Anticommuting sets for the transverse-field Ising model on an infinite decorated chain of three sites per cell

Each site has a spin ½ with Pauli matrices X, Y, Z, and a string is a product of these. H is the sum of h over all shifts of the site numbers by multiples of 3. Enclose the ground-state energy per cell, e₀, for
  (a) h = −2Z₁Z₂ − 4Z₁Z₃ − 4Z₁Z₄ − 4Z₂Z₃ − 4Z₃Z₅ − 3X₁ − 2X₂ − 3X₃
  (b) h = −Z₁Z₂ − Z₁Z₃ − Z₁Z₄ − Z₂Z₃ − Z₃Z₅ − 4X₁ − 4X₂ − 4X₃
  (c) h = −2Z₁Z₂ − 4Z₁Z₃ − 2Z₁Z₄ − Z₂Z₃ − Z₃Z₅ − 3X₁ − 3X₂ − 3X₃

Bounds are rounded outwards (lower ones down, upper ones up). Percentages come from the rounded numbers as printed.

(a) Giving each term its own lowest eigenvalue, e₀ ≥ −26. After averaging the state over shifts, a string and its shifts have the same mean. These terms anticommute:
  Z₁Z₂ with X₁, X₂
  Z₁Z₃ with X₁, X₃
  Z₁Z₄ with X₁, X₄
  Z₂Z₃ with X₂, X₃
  Z₃Z₅ with X₃, X₅
A sum Σ aP of mutually anticommuting strings squares to Σ a², so it is at least −√(Σ a²). Splitting the terms into such groups,
  −3X₁ − 4Z₁Z₃ ≥ −√(9 + 16) = −5
  −2X₂ − 4Z₂Z₃ ≥ −√(4 + 16) = −2√5
  −3X₃ − 4Z₃Z₅ ≥ −√(9 + 16) = −5
  −2Z₁Z₂ − 4Z₁Z₄ ≥ −6 (term by term)
and e₀ ≥ −16 − 2√5 ≥ −20.4722.

Putting a = ⟨P⟩ gives Σ⟨P⟩² ≤ 1 on any such set. These inequalities can be added with weights, even where the sets overlap. The weighted sets
  2 × {Z₁Z₂, X₁}
  1 × {Z₁Z₃, X₁}
  3 × {Z₁Z₃, X₃}
  4 × {Z₂Z₃, X₂}
  4 × {Z₁Z₄, X₁}
  4 × {Z₃Z₅, X₃}
add up to 2⟨Z₁Z₂⟩² + 4⟨Z₁Z₃⟩² + 4⟨Z₁Z₄⟩² + 4⟨Z₂Z₃⟩² + 4⟨Z₃Z₅⟩² + 7⟨X₁⟩² + 4⟨X₂⟩² + 7⟨X₃⟩² ≤ 18. By Cauchy–Schwarz, with each squared coupling divided by its coefficient in that sum,
  ⟨h⟩² ≤ 18·(4/2 + 16/4 + 16/4 + 16/4 + 16/4 + 9/7 + 4/4 + 9/7) = 2718/7,
so e₀ ≥ −19.7050.

For an upper bound, take these blocks side by side (unnormalized, with Z = 1 on ↑), repeated every three sites:
  7|↑⟩ + |↓⟩ on site 1, with ⟨X₁⟩ = 7/25, ⟨Z₁⟩ = 24/25
  7|↑↑⟩ + |↑↓⟩ + |↓↑⟩ on sites 3 and 5, with ⟨X₃⟩ = ⟨X₅⟩ = 14/51, ⟨Z₃⟩ = ⟨Z₅⟩ = 49/51, ⟨Z₃Z₅⟩ = 47/51
A term's mean is the product of its parts' means in the blocks. This gives ⟨h⟩ = −2·(24/25)·(49/51) − 4·(24/25)·(49/51) − 4·(24/25)·(24/25) − 4·(49/51)·(49/51) − 4·(47/51) − 3·(7/25) − 2·(14/51) − 3·(14/51) ≤ −18.8117.

Hence −19.7050 ≤ e₀ ≤ −18.8117, a gap of 4.7% of the trial energy's depth below the spectrum's mean (at 0). A ring of 12 sites gives −18.901 (uncertified).

(b) Term by term, e₀ ≥ −17. Grouping the terms,
  −4X₁ − Z₁Z₂ ≥ −√(16 + 1) = −√17
  −4X₂ − Z₂Z₃ ≥ −√(16 + 1) = −√17
  −4X₃ − Z₁Z₃ ≥ −√(16 + 1) = −√17
  −Z₁Z₄ − Z₃Z₅ ≥ −2 (term by term)
and e₀ ≥ −2 − 3√17 ≥ −14.3694.

The weighted sets
  1 × {Z₁Z₂, X₁}
  2 × {Z₁Z₂, X₂}
  1 × {Z₁Z₃, X₁}
  2 × {Z₁Z₃, X₃}
  3 × {Z₂Z₃, X₂}
  3 × {Z₁Z₄, X₁}
  3 × {Z₃Z₅, X₃}
add up to 3⟨Z₁Z₂⟩² + 3⟨Z₁Z₃⟩² + 3⟨Z₁Z₄⟩² + 3⟨Z₂Z₃⟩² + 3⟨Z₃Z₅⟩² + 5⟨X₁⟩² + 5⟨X₂⟩² + 5⟨X₃⟩² ≤ 15. By Cauchy–Schwarz,
  ⟨h⟩² ≤ 15·(1/3 + 1/3 + 1/3 + 1/3 + 1/3 + 16/5 + 16/5 + 16/5) = 169,
so e₀ ≥ −13.

For an upper bound, take the state, repeated every three sites:
  4|↑↑↑⟩ + 3|↑↑↓⟩ + 3|↑↓↑⟩ + 3|↑↓↓⟩ + 3|↓↑↑⟩ + 3|↓↑↓⟩ + 3|↓↓↑⟩ + 4|↓↓↓⟩ on sites 1, 2 and 3, with ⟨X₁⟩ = ⟨X₂⟩ = ⟨X₃⟩ = 42/43, ⟨Z₁⟩ = ⟨Z₂⟩ = ⟨Z₃⟩ = 0, ⟨Z₁Z₂⟩ = ⟨Z₁Z₃⟩ = ⟨Z₂Z₃⟩ = 7/43
This gives ⟨h⟩ = −7/43 − 7/43 − 7/43 − 4·(42/43) − 4·(42/43) − 4·(42/43) = −525/43 ≤ −12.2093.

Hence −13 ≤ e₀ ≤ −12.2093, a gap of 6.5% of the trial energy's depth below the spectrum's mean (at 0). A ring of 12 sites gives −12.351.

(c) Term by term, e₀ ≥ −19. Grouping the terms,
  −3X₁ − 2Z₁Z₄ ≥ −√(9 + 4) = −√13
  −3X₂ − 2Z₁Z₂ ≥ −√(9 + 4) = −√13
  −3X₃ − 4Z₁Z₃ ≥ −√(9 + 16) = −5
  −Z₂Z₃ − Z₃Z₅ ≥ −2 (term by term)
and e₀ ≥ −7 − 2√13 ≥ −14.2112.

The weighted sets
  6 × {Z₁Z₂, X₂}
  4 × {Z₁Z₃, X₁}
  8 × {Z₁Z₃, X₃}
  3 × {Z₂Z₃, X₂}
  6 × {Z₁Z₄, X₁}
  2 × {Z₃Z₅, X₃}
  1 × {Z₃Z₅, X₅}
add up to 6⟨Z₁Z₂⟩² + 12⟨Z₁Z₃⟩² + 6⟨Z₁Z₄⟩² + 3⟨Z₂Z₃⟩² + 3⟨Z₃Z₅⟩² + 10⟨X₁⟩² + 10⟨X₂⟩² + 10⟨X₃⟩² ≤ 30. By Cauchy–Schwarz,
  ⟨h⟩² ≤ 30·(4/6 + 16/12 + 4/6 + 1/3 + 1/3 + 9/10 + 9/10 + 9/10) = 181,
so e₀ ≥ −√181 ≥ −13.4537.

For an upper bound, take these blocks side by side, repeated every three sites:
  |↑⟩ + 6|↓⟩ on site 1, with ⟨X₁⟩ = 12/37, ⟨Z₁⟩ = −35/37
  |↑⟩ + 3|↓⟩ on site 2, with ⟨X₂⟩ = 3/5, ⟨Z₂⟩ = −4/5
  |↑⟩ + 4|↓⟩ on site 3, with ⟨X₃⟩ = 8/17, ⟨Z₃⟩ = −15/17
This gives ⟨h⟩ = −2·(−35/37)·(−4/5) − 4·(−35/37)·(−15/17) − 2·(−35/37)·(−35/37) − (−4/5)·(−15/17) − (−15/17)·(−4/5) − 3·(12/37) − 3·(3/5) − 3·(8/17) ≤ −12.2382.

Hence −13.4537 ≤ e₀ ≤ −12.2382, a gap of 9.9% of the trial energy's depth below the spectrum's mean (at 0). A ring of 12 sites gives −12.310.